Where Temple's bound loses for ¹Σ⁺, ³Σ⁺ and ³Π in LiHe₂H⁶⁺ (line with spacings R, 2R and R, R = 1.25 bohr)

Two electrons move in the continuum around fixed nuclei: He(1), Li, He(2) and H lie on a line in that order, with spacings R, 2R and R, where R = 1.25. In atomic units Ĥ = h₁ + h₂ + 1/r₁₂, with h = −∇²/2 − 2/r_He(1) − 3/r_Li − 2/r_He(2) − 1/r_H. Energies omit the nuclear repulsion, 2/1.25 + 6/1.25 + 6/2.5 + 3/3.75 + 4/3.75 + 2/5 ≈ 11.067. The point group is C∞v, of whose rotations about the z axis only multiples of 45° are used to sort the states. In each of the sectors ¹Σ⁺ (totally symmetric), ³Σ⁺ and ³Π (transforming like x), the levels are E₀ ≤ E₁ ≤ …, with each multiplet counted once. How is a trial function's residual spread over kinetic energy, and what does weighting it gain?

Bounds are rounded outwards (lower ones and ρ down, upper ones up), and gaps and percentages come from the printed numbers. Gaps, w and w·m are rounded up, and shares of ‖r‖² down.

Certified lower bounds on the levels of h include −7.214 (1σ), −4.828 (2σ), −4.533 (3σ), −3.352 (1π), −3.248 (4σ), −2.583 (2π) and −2.141 (3π). Their sums bound the levels of Ĥ, as the repulsion is positive. Bazley's projection, 1/r₁₂ ≥ (Q r₁₂ Q)⁻¹ with Q spanned by the pairs of 29 orbitals, restores part of it:

sector | some low configurations without repulsion | Bazley's E₀ ≥ | Bazley's E₁ ≥
¹Σ⁺ | (1σ)² −14.428, 1σ 2σ −12.042, 1σ 3σ −11.747 | −12.899 | −11.365
³Σ⁺ | 1σ 2σ −12.042, 1σ 3σ −11.747, 1σ 4σ −10.462 | −11.374 | −11.252
³Π | 1σ 1π −10.566, 1σ 2π −9.797, 1σ 3π −9.355 | −9.833 | −9.371

For a normalized ψ of K symmetrized correlated Gaussians, λ = ⟨Ĥ⟩ is an upper bound and r = (Ĥ − λ)ψ is the residual. If λ < ρ ≤ E₁, then (Ĥ − E₀)(Ĥ − ρ) ≥ 0, which gives Temple's E₀ ≥ λ − ‖r‖²/(ρ − λ). Even with half its kinetic energy, h is certified to stay above −14.1. So with T the electrons' kinetic energy and any s > 0, Ĥ + c ≥ (T + s)/2 for c = 28.2 + s/2. Dividing the product by Ĥ + c discounts the residual's short wavelengths, and gives the weighted bound E₀ ≥ λ − μ(ρ + c)/(ρ − λ) for a certified μ ≥ 2⟨r|(T + s)⁻¹|r⟩. Both norms are rounded up far enough to cover the rounding of λ.

Both norms come from m(t) = ⟨r|exp(−tT)|r⟩, in which kinetic energies above about 1/t are damped: ‖r‖² = m(0), and μ must be at least 2∫exp(−st)m(t)dt over t > 0. That integrand is convex, so trapezoids overestimate it, and any μ ≥ Σ w·m will do. The weight w is exp(−st) times the lengths of the intervals beside t, with 2/s for the unbounded one. Each sector's first table has m for several bases, and that sum for the largest, all rounded up. Its second compares some smaller bases' gaps with their error, estimated by the height δ of their λ above the best one.

¹Σ⁺ has ρ = −11.365, s = 5 and c = 30.7:

t | m, K = 16 | m, K = 64 | m, K = 256 | w | w·m
0 | 11.9 | 1.93 | 0.335 | 1.00×10⁻⁶ | 3.35×10⁻⁷
1×10⁻⁶ | not computed | not computed | 0.0175 | 5.00×10⁻⁶ | 8.75×10⁻⁸
5×10⁻⁶ | not computed | not computed | 0.00517 | 1.90×10⁻⁵ | 9.83×10⁻⁸
2×10⁻⁵ | not computed | 0.205 | 0.00179 | 9.50×10⁻⁵ | 1.71×10⁻⁷
0.0001 | 4.42 | 0.0645 | 0.000576 | 0.000480 | 2.77×10⁻⁷
0.0005 | 1.40 | 0.0199 | 0.000185 | 0.00190 | 3.52×10⁻⁷
0.002 | 0.418 | 0.00728 | 6.41×10⁻⁵ | 0.00941 | 6.04×10⁻⁷
0.01 | 0.0894 | 0.00200 | 1.63×10⁻⁵ | 0.0457 | 7.45×10⁻⁷
0.05 | 0.0188 | 0.000351 | 2.32×10⁻⁶ | 0.148 | 3.44×10⁻⁷
0.2 | 0.00301 | 3.99×10⁻⁵ | 2.43×10⁻⁷ | 0.203 | 4.94×10⁻⁸

The sum is at most 3.07×10⁻⁶. With μ = 3.07×10⁻⁶ and λ = −12.7740136 the gap is 3.07×10⁻⁶·19.335/1.4090136 ≤ 0.0000422, against Temple's 0.335/1.4090136 ≤ 0.238. So E₀ ∈ [−12.7740558, −12.7740136].

K | λ | δ | ‖r‖² | μ | Temple gap/δ | weighted gap/δ
2 | −12.472 | 0.302 | 35.9 | 0.458 | 107 | 26
4 | −12.652 | 0.122 | 25.7 | 0.206 | 164 | 25
8 | −12.741 | 0.0330 | 17.6 | 0.0723 | 388 | 31
32 | −12.7729 | 0.00111 | 4.04 | 0.00239 | 2585 | 30
64 | −12.77387 | 0.000144 | 1.93 | 0.000348 | 9513 | 33

³Σ⁺ has ρ = −11.252, s = 5 and c = 30.7:

t | m, K = 16 | m, K = 64 | m, K = 256 | w | w·m
0 | 10.2 | 3.15 | 0.511 | 5.00×10⁻⁶ | 2.56×10⁻⁶
5×10⁻⁶ | not computed | not computed | 0.0302 | 2.00×10⁻⁵ | 6.04×10⁻⁷
2×10⁻⁵ | not computed | not computed | 0.0117 | 9.50×10⁻⁵ | 1.12×10⁻⁶
0.0001 | 4.69 | 0.400 | 0.00366 | 0.000480 | 1.76×10⁻⁶
0.0005 | 1.91 | 0.125 | 0.00111 | 0.00190 | 2.11×10⁻⁶
0.002 | 0.683 | 0.0442 | 0.000374 | 0.00941 | 3.52×10⁻⁶
0.01 | 0.171 | 0.0120 | 9.84×10⁻⁵ | 0.0457 | 4.50×10⁻⁶
0.05 | 0.0324 | 0.00258 | 1.70×10⁻⁵ | 0.148 | 2.52×10⁻⁶
0.2 | 0.00588 | 0.000337 | 2.08×10⁻⁶ | 0.203 | 4.23×10⁻⁷

The sum is at most 1.92×10⁻⁵. With μ = 1.92×10⁻⁵ and λ = −11.36897 the gap is 1.92×10⁻⁵·19.448/0.11697 ≤ 0.00320, against Temple's 0.511/0.11697 ≤ 4.37. So E₀ ∈ [−11.37217, −11.36897].

K | λ | δ | ‖r‖² | μ | Temple gap/δ | weighted gap/δ
8 | −11.306 | 0.0630 | 14.4 | 0.0786 | 4233 | 449
16 | −11.346 | 0.0230 | 10.2 | 0.0272 | 4718 | 245

³Π has ρ = −9.371, s = 10 and c = 33.2 (its Gaussians also reach ³Φ, which Bazley's bound puts above −9.034):

t | m, K = 16 | m, K = 64 | m, K = 256 | w | w·m
0 | 6.21 | 1.60 | 0.636 | 5.00×10⁻⁶ | 3.18×10⁻⁶
5×10⁻⁶ | not computed | not computed | 0.0398 | 2.00×10⁻⁵ | 7.96×10⁻⁷
2×10⁻⁵ | not computed | 0.252 | 0.0115 | 9.50×10⁻⁵ | 1.10×10⁻⁶
0.0001 | 2.04 | 0.106 | 0.00400 | 0.000480 | 1.92×10⁻⁶
0.0005 | 0.789 | 0.0359 | 0.00161 | 0.00190 | 3.06×10⁻⁶
0.002 | 0.371 | 0.0139 | 0.000730 | 0.00932 | 6.81×10⁻⁶
0.01 | 0.118 | 0.00453 | 0.000250 | 0.0435 | 1.09×10⁻⁵
0.05 | 0.0290 | 0.00107 | 5.86×10⁻⁵ | 0.116 | 6.80×10⁻⁶
0.2 | 0.00555 | 0.000169 | 8.30×10⁻⁶ | 0.0474 | 3.94×10⁻⁷

The sum is at most 3.50×10⁻⁵. With μ = 3.50×10⁻⁵ and λ = −9.81610 the gap is 3.50×10⁻⁵·23.829/0.44510 ≤ 0.00188, against Temple's 0.636/0.44510 ≤ 1.43. So E₀ ∈ [−9.81798, −9.81610].

K | λ | δ | ‖r‖² | μ | Temple gap/δ | weighted gap/δ
2 | −9.573 | 0.243 | 22.2 | 0.296 | 452 | 144
4 | −9.711 | 0.105 | 15.7 | 0.103 | 440 | 69
8 | −9.771 | 0.0451 | 9.71 | 0.0353 | 538 | 47
16 | −9.805 | 0.0111 | 6.21 | 0.0153 | 1289 | 76

At most 2.72 m(t) of ‖r‖² can lie at kinetic energies T < 1/t, so the rest lies higher. That share is shown for the largest basis, using a lower bound on its ‖r‖². The table also gives the factors by which the error and the two norms fall as K grows, and the enclosure's width relative to the ionization energy (the ion's ground energy, from a separate trial function, less this level's upper bound: −7.213 + 12.774 = 5.561 for ¹Σ⁺, −7.213 + 11.368 = 4.155 for ³Σ⁺, −7.213 + 9.816 = 2.603 for ³Π).

sector | share of ‖r‖² | K | δ falls by | μ by | ‖r‖² by | width | seconds for the largest basis
¹Σ⁺ | 1 − 2.72·0.0175/0.334 ≥ 85% at T > 1000000 | 8 → 64 | 229 | 208 | 9.1 | 0.00076% | 52
³Σ⁺ | 1 − 2.72·0.0302/0.510 ≥ 83% at T > 200000 | 8 → 16 | 2.7 | 2.9 | 1.4 | 0.077% | 58
³Π | 1 − 2.72·0.0398/0.634 ≥ 82% at T > 200000 | 4 → 16 | 9.5 | 6.7 | 2.5 | 0.072% | 100